Magnetization curves of an Ising model on the fluorite lattice, with J₁, J₂, J₃ and J₃′

The infinite fluorite lattice has sites (0,0,0) of type A and (1,1,−1), (1,1,1) of type B, repeated with periods (2,2,0), (2,0,2) and (0,2,2), with metric R² = x² + y² + z². Each site has a spin σ = ±1, and H = Σ J σᵢσⱼ, counting each pair once, with couplings labelled by symmetry class.

class | R² | example | pairs per site
1 | 3 | (0,0,0) to (1,1,1), A–B | 8/3
2 | 4 | (−1,1,1) to (1,1,1), B–B | 2
3 | 8 | (−1,−1,1) to (1,1,1), B–B | 4
3′ | 8 | (0,0,0) to (2,2,0), A–A | 2

Bound the least energy per site E₀ at each magnetization M from 0 to 1, for (J₁, J₂, J₃, J₃′) = (5, 1, −3, 2), (6, 1, −3, 4) and (8, 8, −6, 5).

With spatial averages M = ⟨σ⟩ and C = ⟨σᵢσⱼ⟩, the energy per site is E = (8/3)J₁C₁ + 2J₂C₂ + 4J₃C₃ + 2J₃′C₃′. An inequality that holds in every state of a small cluster can be averaged over all the cluster's symmetry images. That makes it a linear constraint on these moments in any configuration, periodic or not. Below, a, b, c, … are the values on a cluster's sites, in order, and brackets give the classes of their pairs. Coexisting domains of two structures attain the chord between their points (M, E). Kanamori's method proves a chord to be E₀ by writing E minus the chord as a sum of nonnegative terms. Overall M = (M_A + 2M_B)/3.

For (5, 1, −3, 2), E = (40/3)C₁ + 2C₂ − 12C₃ + 4C₃′. A search of periodic cells suggests these structures, with moments (M_A, M_B, C₁, C₂, C₃, C₃′):
I: σ = +1 on type A and σ = −1 on type B; (1, −1, −1, 1, 1, 1); M = −1/3, E = −58/3
II: σ = −1 on type A and σ = +1 on type B; (−1, 1, −1, 1, 1, 1); M = 1/3, E = −58/3
III: σ = −1 only at (0,0,0), (2,0,2), (0,2,2), with periods (4,0,0), (0,4,0), (0,0,4) (12-site cell); (−1/2, 1, −1/2, 1, 1, 0); M = 1/2, E = −50/3
IV: σ = −1 only where y ≡ 0 mod 4 (6-site cell); (0, 1, 0, 1, 1, −1/3); M = 2/3, E = −34/3
V: σ = −1 only at (0,0,0), with periods (4,0,0), (0,4,0), (0,0,4) (12-site cell); (1/2, 1, 1/2, 1, 1, 0); M = 5/6, E = −10/3
VI: σ = +1 everywhere; (1, 1, 1, 1, 1, 1); M = 1, E = 22/3

On the triangle a (0,0,0), b (2,2,0), c (1,1,1) [types AAB; ac, bc in class 1; ab in 3′], ⟨(a+b+c)²⟩ = 3 + 4C₁ + 2C₃′ ≥ 1, as the sum is odd, so L₁ = 1 + 2C₁ + C₃′ ≥ 0.
On the triangle a (0,0,0), b (−1,1,1), c (1,1,1) [types ABB; ab, ac in 1; bc in 2], (a+b+c)² ≥ 1 gives L₂ = 1 + 2C₁ + C₂ ≥ 0.
Chord I–II is exact, as E + 58/3 = 4L₁ + 2L₂ + (4/3)(1 + C₁) + 12(1 − C₃) ≥ 0.
On (0,0,0), (1,1,1) [types AB; in class 1], L₃ = ⟨(1−a)(1−b)⟩ = 1 − M_A − M_B + C₁ ≥ 0.
On (−1,1,1), (1,1,1) [types BB; in class 2], L₄ = ⟨(1−a)(1−b)⟩ = 1 − 2M_B + C₂ ≥ 0.
Chord II–III is exact, as E − (16M − 74/3) = 4L₁ + (16/3)L₃ + 2L₄ + (4/3)(1 − M_B) + 12(1 − C₃) ≥ 0.
On the regular tetrahedron a (0,0,0), b (2,2,0), c (2,0,2), d (0,2,2) [types AAAA; all pairs in class 3′], ⟨(a+b+c+d+1)²⟩ = 5 + 8M_A + 12C₃′ ≥ 1, so L₅ = 1 + 2M_A + 3C₃′ ≥ 0.
Chord III–IV is exact, as E − (32M − 98/3) = (40/3)L₃ + 2L₄ + (4/3)L₅ + 4(1 − M_B) + 12(1 − C₃) ≥ 0.
On the sites of L₅, ⟨(a+b+c+d−1)²⟩ = 5 − 8M_A + 12C₃′ ≥ 1, so L₆ = 1 − 2M_A + 3C₃′ ≥ 0.
Chord IV–V is exact, as E − (48M − 130/3) = (40/3)L₃ + 2L₄ + (4/3)L₆ + (44/3)(1 − M_B) + 12(1 − C₃) ≥ 0.
On (0,0,0), (2,2,0) [types AA; in class 3′], L₇ = ⟨(1−a)(1−b)⟩ = 1 − 2M_A + C₃′ ≥ 0.
Chord V–VI is exact, as E − (64M − 170/3) = (40/3)L₃ + 2L₄ + 4L₇ + (76/3)(1 − M_B) + 12(1 − C₃) ≥ 0.

So in a field, with energy E − hM, M = 1/3 for 0 < h < 16, M = 1/2 for 16 < h < 32, M = 2/3 for 32 < h < 48, M = 5/6 for 48 < h < 64 and M = 1 for h > 64. A linear program at fixed M also bounds E₀, starting from the range that the one-site moments leave each term alone (Fréchet's inequalities). The table gives its bound at the M of II, III, IV and V as larger clusters are admitted, and the worst gap there, relative to the 544/27 by which II beats a random arrangement with the same M, which has E = 22/27.

M | 1/3 | 1/2 | 2/3 | 5/6 | gap
each term alone (Fréchet) | −68/3 | −55/3 | −14 | −10/3 | 17%
plus L on ≤ 3 sites | −58/3 | −50/3 | −14 | −10/3 | 13%
plus L on ≤ 4 sites | −58/3 | −50/3 | −34/3 | −10/3 | 0

For (6, 1, −3, 4), E = 16C₁ + 2C₂ − 12C₃ + 8C₃′. The candidates are:
I: M = −1/3, E = −18
III: M = 1/2, E = −18
IV: M = 2/3, E = −38/3
V: M = 5/6, E = −2
VI: M = 1, E = 14

On a (0,0,0), b (2,2,0), c (1,−1,1), d (−1,1,1), e (1,1,1), f (2,0,2) [types AABBBA; ac, ad, ae, be, cf, ef in 1; ce, de in 2; cd in 3; ab, af, bf in 3′; bc, bd, df in a further class 4, with R² = 11], ⟨(a+b+2c−d+e+f)²⟩ = 9 + 12C₁ + 2C₂ − 4C₃ + 6C₃′ ≥ 1, so L₈ = 4 + 6C₁ + C₂ − 2C₃ + 3C₃′ ≥ 0.
Chord I–III is exact, as E + 18 = 2L₁ + 2L₈ + 8(1 − C₃) ≥ 0.
Chord III–IV is exact, as E − (32M − 34) = 16L₃ + 2L₄ + (8/3)L₅ + (4/3)(1 − M_B) + 12(1 − C₃) ≥ 0.
Chord IV–V is exact, as E − (64M − 166/3) = 16L₃ + 2L₄ + (8/3)L₆ + (68/3)(1 − M_B) + 12(1 − C₃) ≥ 0.
Chord V–VI is exact, as E − (96M − 82) = 16L₃ + 2L₄ + 8L₇ + 44(1 − M_B) + 12(1 − C₃) ≥ 0.
So M = 1/2 for 0 < h < 32, M = 2/3 for 32 < h < 64, M = 5/6 for 64 < h < 96 and M = 1 for h > 96.

For (8, 8, −6, 5), E = (64/3)C₁ + 16C₂ − 24C₃ + 10C₃′. The candidates are:
VII: σ = −1 only at (0,0,0), (1,3,1), (1,1,3), with periods (2,0,2), (2,0,−2), (0,4,0) (6-site cell); (0, 0, 0, −1, 1, −1/3); M = 0, E = −130/3
VIII: σ = −1 only at (0,0,0), (3,1,1), (1,3,1), (1,1,3), (3,3,3), with periods (4,0,0), (0,4,0), (0,0,4) (12-site cell); (1/2, 0, 0, −1, 1, 0); M = 1/6, E = −40
IV: M = 2/3, E = −34/3
V: M = 5/6, E = 8/3
VI: M = 1, E = 70/3

On a (1,1,−1), b (0,0,0), c (2,2,0), d (1,−1,1), e (−1,1,1), f (1,1,1), g (2,0,2), k (0,2,2) [types BAABBBAA], add these lines, whose means follow the arrows:
  −3(b + c + g + k) → −12M_A
  −(a + d + e) − 3f → −6M_B
  3(ac + bf + cf + dg + ek + fg + fk) + ab + bd + be → 24C₁
  af + df + ef → 3C₂
  −2(ad + ae + de) → −6C₃
  3(bc + bg + bk + cg + ck + gk) → 18C₃′
Over 2⁸ states the least sum is −15, so L₉ = 5 − 4M_A − 2M_B + 8C₁ + C₂ − 2C₃ + 6C₃′ ≥ 0.
Chord VII–VIII is exact, as E − (20M − 130/3) = (28/3)L₂ + (19/3)L₄ + (8/3)L₆ + (1/3)L₉ + (70/3)(1 − C₃) ≥ 0.
On the sites of L₈, ⟨(a+b+2c−d+e+f−2)²⟩ = 13 − 12M_A − 8M_B + 12C₁ + 2C₂ − 4C₃ + 6C₃′ ≥ 1, so L₁₀ = 6 − 6M_A − 4M_B + 6C₁ + C₂ − 2C₃ + 3C₃′ ≥ 0.
On the sites of L₉, add:
  −9(b + c + g + k) → −36M_A
  −5(a + d + e) − 15f → −30M_B
  6(ac + bf + cf + dg + ek + fg + fk) + 2(ab + bd + be) → 48C₁
  3(af + df + ef) → 9C₂
  −3(ad + ae + de) → −9C₃
  3(bc + bg + bk + cg + ck + gk) → 18C₃′
Over 2⁸ states the least sum is −36, so L₁₁ = 12 − 12M_A − 10M_B + 16C₁ + 3C₂ − 3C₃ + 6C₃′ ≥ 0.
Chord VIII–IV is exact, as E − ((172/3)M − 446/9) = (110/9)L₄ + (2/9)L₆ + (16/9)L₁₀ + (2/3)L₁₁ + (166/9)(1 − C₃) ≥ 0.
Chord IV–V is exact, as E − (84M − 202/3) = (64/3)L₃ + 16L₄ + (10/3)L₆ + (8/3)(1 − M_B) + 24(1 − C₃) ≥ 0.
Chord V–VI is exact, as E − (124M − 302/3) = (64/3)L₃ + 16L₄ + 10L₇ + (88/3)(1 − M_B) + 24(1 − C₃) ≥ 0.
So M = 0 for 0 < h < 20, M = 1/6 for 20 < h < 172/3, M = 2/3 for 172/3 < h < 84, M = 5/6 for 84 < h < 124 and M = 1 for h > 124. At M = 0 the linear program's bound, with Fréchet's inequalities always kept, drops from −130/3 to −398/9 without L₂. No other single L matters there.

The searches whose results were kept took 0.3 s, with candidate clusters and inequalities already listed.